Certified bond orders and charges of a 10-site piece of the triangular lattice in the attractive Hubbard model

The sites, with one orbital each, lie on a triangular grid:

   1   2   3
 4   5   6   7   8
       9      10

The 16 nearest-neighbour bonds are 1–2–3, 4–5–6–7–8, 1–4, 1–5, 2–5, 2–6, 3–6, 3–7, 5–9, 6–9, 7–10 and 8–10. The Hamiltonian is H = −t Σ hᵢⱼ + U Σ nᵢ↑nᵢ↓, where hᵢⱼ = Σσ (c†ᵢσ cⱼσ + h.c.) hops along a bond. Here t = 1 and U = −4, so energies are in units of t.

Consider the lowest state of this finite lattice model with eight electrons and total spin S = Sᶻ = 0, or the equal mixture if there are several. We bound its expectation values of 12 local operators X, such as h₈,₁₀, n₉, n₂↑n₂↓ and S₈·S₁₀. A bond's order is ⟨hᵢⱼ⟩/2.

Bounds are rounded outwards (lower ones down, upper ones up, after a tiny safety margin that can shift even round values). Ratios and percentages come from the printed numbers.

The one-electron levels are −3.648, −2.247, −1.196, −0.628, 0.332, 1, 1.227, 1.287, 1.776 and 2.096, so eight free electrons close a shell below a gap of 0.960. Site by site, the frontier orbitals are (0.28, 0.40, 0.40, 0.04, −0.26, −0.18, 0.04, −0.10, −0.69, −0.10) at −0.628 and (0.13, 0.51, −0.29, −0.63, 0.08, −0.09, −0.32, 0.24, 0.05, 0.24) at 0.332. A Lanczos vector of spin 0 over 44,100 determinants shows that the lowest singlet has ⟨H⟩ ≤ −24.2127, against −22.6117 for the best determinant found, a correlation energy of 1.6010. So that singlet's ⟨X⟩ lies between the least and greatest values over all moments that obey its ceiling on ⟨H⟩, make ⟨A†B⟩ a positive semidefinite matrix, and have ⟨A†Z⟩ = 0 for Z = Σnᵢ − 8 and the total Sᶻ and S⁺. They are also invariant under spin rotations and the symmetry (8↔10). A and B run over 1, cᵢσ, nᵢ, nᵢ↑nᵢ↓, cᵢ↑cᵢ↓ and the spins Sᵢ and the families below, together with adjoints, spin-rotated images and i ↔ j.

level | added | moments | ⟨H⟩ ≥ | room under the ceiling | room/correlation energy | seconds for all X
1 | nᵢ↓cᵢ↑ on the 10 sites | 386 | −25.0077 | 0.7950 | 50% | 2.7
2 | c†ⱼ↓cᵢ↑cᵢ↓ on the 16 bonds | 1119 | −24.8946 | 0.6819 | 43% | 23
3 | c†ᵢσ cⱼσ′ and cᵢσ cⱼσ′ on the 16 bonds | 1801 | −24.6551 | 0.4424 | 28% | 76
4 | stationarity conditions, ⟨[H, A†B]⟩ = 0, true of any eigenstate, for A and B of the form cᵢ↑ or nᵢ↓cᵢ↑ | 1879 | −24.6320 | 0.4193 | 26% | 94

Each end of each interval on ⟨X⟩ has its own verified certificate.

X | free electrons | level 1 | level 2 | level 3 | level 4 | symmetry-averaged trial state
h₁₂ | 0.884 | [−0.36, 1.65] | [−0.25, 1.59] | [−0.031, 1.463] | [0.114, 1.260] | 0.678
h₁₄ | 1.337 | [−0.18, 1.84] | [−0.04, 1.80] | [0.184, 1.693] | [0.319, 1.453] | 1.126
h₁₅ | 0.865 | [−0.24, 1.64] | [−0.13, 1.59] | [0.052, 1.473] | [0.293, 1.241] | 0.888
h₂₅ | 0.427 | [−0.46, 1.45] | [−0.37, 1.38] | [−0.197, 1.229] | [0.007, 1.007] | 0.514
h₈,₁₀ | 1.444 | [−0.07, 1.90] | [0.09, 1.86] | [0.318, 1.770] | [0.484, 1.481] | 1.205
h₈,₁₀ − h₂₅ | 1.017 | [−0.95, 1.91] | [−0.77, 1.79] | [−0.489, 1.588] | [−0.203, 1.254] | 0.691
n₂ | 0.737 | [0.04, 1.78] | [0.07, 1.71] | [0.147, 1.559] | [0.241, 1.450] | 0.622
n₉ | 1.165 | [0.01, 1.99] | [0.04, 1.97] | [0.227, 1.922] | [0.326, 1.845] | 1.407
n₂↑n₂↓ | 0.136 | [−0.01, 0.84] | [−0.01, 0.80] | [0.001, 0.695] | [0.015, 0.617] | 0.183
n₉↑n₉↓ | 0.339 | [−0.01, 0.99] | [−0.01, 0.97] | [0.045, 0.932] | [0.079, 0.856] | 0.602
S₂·S₅ | −0.017 | [−0.40, 0.40] | [−0.36, 0.36] | [−0.170, 0.105] | [−0.146, 0.089] | −0.025
S₈·S₁₀ | −0.196 | [−0.38, 0.38] | [−0.36, 0.36] | [−0.247, 0.032] | [−0.165, 0.007] | −0.090

Level 4 proves that the interaction raises ⟨S₈·S₁₀⟩. No level proves that ⟨h₈,₁₀⟩ > ⟨h₂₅⟩ or that the interaction raises ⟨n₂↑n₂↓⟩, as in the trial state. Subtracting level 4's intervals of h₈,₁₀ and h₂₅ would give [−0.523, 1.474], 1.37 times as wide as bounding the difference itself. Stationarity narrows the intervals by 10% for n₉ up to 38% for S₈·S₁₀.

A worse trial state raises the ceiling. At level 3 the interval for h₂₅ then grows like this:

ceiling raised by | room | interval | width/√room
0 | 0.4424 | [−0.197, 1.229] | 2.1
0.4 | 0.8424 | [−0.504, 1.452] | 2.1
1 | 1.4424 | [−0.846, 1.673] | 2.1
7 | 7.4424 | [−1.997, 2.001] | 1.5

From the first row to the third, the width goes as the room to the power 0.48, near the ½ expected if the least energy at fixed ⟨X⟩ is quadratic in ⟨X⟩.